Casimir bounds for spins 1/2 on a gyroelongated triangular cupola

All 15 sites have spin s = 1/2. H = Σ J Sᵢ·Sⱼ over 33 bonds:
J = 3 on 1–8, 2–8, 3–10, 4–10, 5–12, 6–12
J = 1 on the path 1–2–…–12, 1–6, 1–7, 1–13, 2–9, 2–13, 3–9, 3–14, 4–11, 4–14, 5–11, 5–15, 6–15, 7–12, 13–14, 13–15, 14–15
Bound E₀, the lowest of its 32,768 energies, by splitting H into solvable pieces.

Bounds are rounded outwards (lower ones down, upper ones up). Gaps, the slack and its shares come from the printed numbers.

If H is a sum of pieces, E₀ is at least the sum of their lowest eigenvalues. S(A) sums the spins on the sites A, so S(A)² = Σ s(s+1) + 2Σ Sᵢ·Sⱼ. Two such spins of sizes a and b, coupled to c (written a ⊗ b → c), have S(A)·S(B) = [c(c+1) − a(a+1) − b(b+1)]/2. Images are under the 6 symmetries generated by (1 2)(3 6)(4 5)(7 9)(10 12)(14 15) and (1 3 5)(2 4 6)(7 9 11)(8 10 12)(13 14 15).

Minimizing each bond, E₀ ≥ −27×(1/2)×(1/2 + 1) − 6×3×(1/2)×(1/2 + 1) = −33.75. That would need S₁·S(2,6,7,8,13) = −5×0.75 = −3.75, below its minimum −1.75.

A star is a site with some of its neighbours. A linear program shares the couplings among stars:
  0.5 S₁·S(2,7,8,13) ≥ −0.5×(1/2)×(2 + 1) = −0.75 [6 images]
  0.5 S₁·S(6,7,8,13) ≥ −0.5×(1/2)×(2 + 1) = −0.75 [6 images]
  S₈·S(1,2,7) ≥ −(1/2)×(3/2 + 1) = −1.25 [6 images]
  0.5 S₁₃·S(14,15) ≥ −0.5×(1/2)×(1 + 1) = −0.5; likewise S₁₄·S(13,15) and S₁₅·S(13,14)
Pairs in several pieces get their full J: 2×0.5 = 1 on 1–2, 1–6, 1–7, 1–13, 13–14; 2×1 + 2×0.5 = 3 on 1–8 (and pairs equivalent by symmetry). So E₀ ≥ −6×0.75 − 6×0.75 − 6×1.25 − 3×0.5 = −18. No weights do better: ⟨Sᵢ·Sⱼ⟩ = −0.25 on 1–2, 1–6, 1–13, 7–8; −0.5 on 1–7, 1–8, 13–14 (and images) obeys all such inequalities at this energy. But it makes S(13,14,15)² = 2.25 + 2×(−3×0.5) = −0.75, below its minimum 0.75.

Adding triangles:
  0.5 S₁₃·S(1,2,14,15) ≥ −0.5×(1/2)×(2 + 1) = −0.75; likewise S₁₄·S(3,4,13,15) and S₁₅·S(5,6,13,14)
  0.5 S₁·S(6,8,13) ≥ −0.5×(1/2)×(3/2 + 1) = −0.625 [6 images]
  0.5 S(1,2,8)² ≥ 0.5×(1/2)×(3/2) = 0.375; likewise S(3,4,10)² and S(5,6,12)²
  0.5 S(1,7,8)² ≥ 0.5×(1/2)×(3/2) = 0.375; likewise S(2,8,9)², S(3,9,10)², S(4,10,11)², S(5,11,12)² and S(6,7,12)²
  0.5 S₈·S(1,2) ≥ −0.5×(1/2)×(1 + 1) = −0.5; likewise S₁₀·S(3,4) and S₁₂·S(5,6)
Pairs in several pieces get their full J: 2×0.5 = 1 on 1–6, 1–13, 13–14; 2×1 + 2×0.5 = 3 on 1–8 (and pairs equivalent by symmetry). Subtract the squares' s(s+1) terms, 13.5×0.75 = 10.125. So E₀ ≥ −3×0.75 − 6×0.625 + 3×0.375 + 6×0.375 − 3×0.5 − 10.125 = −14.25. Bicliques such as S(1,2)·S(8,13) gain nothing.

Any state's mean energy bounds E₀ from above. A collinear state with 3, 4, 5, 6, 8, 13 down frustrates 1–2, 1–7, 2–9, 3–4, 4–5, 5–6, 7–12, 9–10, 10–11, 11–12, 14–15 and gives −6×0.75 − 16×0.25 + 11×0.25 = −5.75. In a coupled state Sᵢ acts as gᵢS(A) (projection theorem), with g = 1 at first. Joining A to B adds the energy K times the product S(A)·S(B), where K = Σ J gᵢgⱼ over the bonds between them:
  Align S(2,7) to 1: g = 1/2.
  Align S(3,4) to 1: g = 1/2, inner bonds 1×0.25 = 0.25.
  Align S(5,6) to 1: g = 1/2, inner bonds 1×0.25 = 0.25.
  Align S(10,14) to 1: g = 1/2.
  S(5,6) with S₁₂, 1 ⊗ 1/2 → 1/2: product (0.75 − 2 − 0.75)/2 = −1, K = 2×3×(1/2) = 3, energy −3; g scales by (2 − 1)/0.75 = 4/3 and −1/3.
  S(2,7) with S₉, 1 ⊗ 1/2 → 1/2: product (0.75 − 2 − 0.75)/2 = −1, K = 1×(1/2) = 0.5, energy −0.5; g scales by (2 − 1)/0.75 = 4/3 and −1/3.
  S₁ with S(2,7,9), 1/2 ⊗ 1/2 → 1: product (2 − 0.75 − 0.75)/2 = 0.25, K = 2×1×(2/3) = 4/3, energy 1/3; g scales by 1/2 and 1/2.
  S(3,4) with S(10,14), 1 ⊗ 1 → 0: product (0 − 2 − 2)/2 = −2, K = 2×3×(1/2)×(1/2) + 2×1×(1/2)×(1/2) = 2, energy −4.
  S(5,6,12) with S₁₃, 1/2 ⊗ 1/2 → 1: product (2 − 0.75 − 0.75)/2 = 0.25, K = 0, energy 0; g scales by 1/2 and 1/2.
  S(1,2,7,9) with S₈, 1 ⊗ 1/2 → 1/2: product (0.75 − 2 − 0.75)/2 = −1, K = 3×(1/2) + 3×(1/3) + 1×(1/3) + 1×(−1/6) = 8/3, energy −8/3; g scales by (2 − 1)/0.75 = 4/3 and −1/3.
  S(1,2,7,8,9) with S(5,6,12,13), 1/2 ⊗ 1 → 1/2: product (0.75 − 0.75 − 2)/2 = −1, K = 1×(1/3)×(2/3) + 1×(1/2)×(2/3) + 1×(4/9)×(1/2) + 1×(1/3)×(4/9) + 1×(−1/6)×(4/9) = 23/27, energy −23/27; g scales by (0.75 − 1)/0.75 = −1/3 and 4/3.
  S(1,2,5…9,12,13) with S₁₅, 1/2 ⊗ 1/2 → 0: product (0 − 0.75 − 0.75)/2 = −0.75, K = 2×1×(4/9) + 1×(2/3) = 14/9, energy −7/6.
So E₀ ≤ 2×0.25 − 3 − 0.5 + 1/3 − 4 − 8/3 − 23/27 − 7/6 = −613/54, with S = 1/2 carried by S₁₁.

method | certified E₀ | relative gap to −12.066
33 bonds | ≥ −33.750 | 180%
+ 255 stars | ≥ −18.000 | 49%
+ 16 triangles | ≥ −14.250 | 18%
+ 18 bicliques | ≥ −14.250 | 18%
+ mixtures of S(A)², S(B)², S(A)·S(B) on pairs, ≤ 6 connected sites, stars or bicliques (0.2 s) | ≥ −13.410 | 11%
SDP, ⟨O†O⟩ ≥ 0 for O linear in the spins (22 moments, <0.1 s) | ≥ −20.098 | 67%
SDP, O quadratic (736 moments, 0.8 s) | ≥ −12.315 | 2.1%
collinear | ≤ −5.750 | 52%
coupled | ≤ −11.351 | 5.9%
matrix-product state (70 multiplets kept, S = 1/2, 0.7 s) | ≤ −12.066 | 0

Uncertified ⟨Sᵢ·Sⱼ⟩, averaged over images, in the matrix-product state (coupled state in brackets): 0.214 (0.222) on 1–2, −0.148 (−0.074) on 1–6, −0.086 (−0.080) on 1–7, −0.477 (−0.472) on 1–8, −0.421 (−0.370) on 1–13, −0.021 (−0.015) on 7–8, −0.169 (−0.167) on 13–14. The last split's slack, −12.066 + 14.25 = 2.184, divides among its pieces by how far their means in that state (from unrounded correlations) exceed their minima:
piece | mean | minimum | share with images
0.5 S(1,7,8)² | 0.54 | 0.375 | 45%
0.5 S₁·S(6,8,13) | −0.523 | −0.625 | 28%
0.5 S₁₃·S(1,2,14,15) | −0.59 | −0.75 | 22%
0.5 S₈·S(1,2) | −0.477 | −0.5 | 3%
0.5 S(1,2,8)² | 0.385 | 0.375 | 1%
Rounding makes the shares total 99%.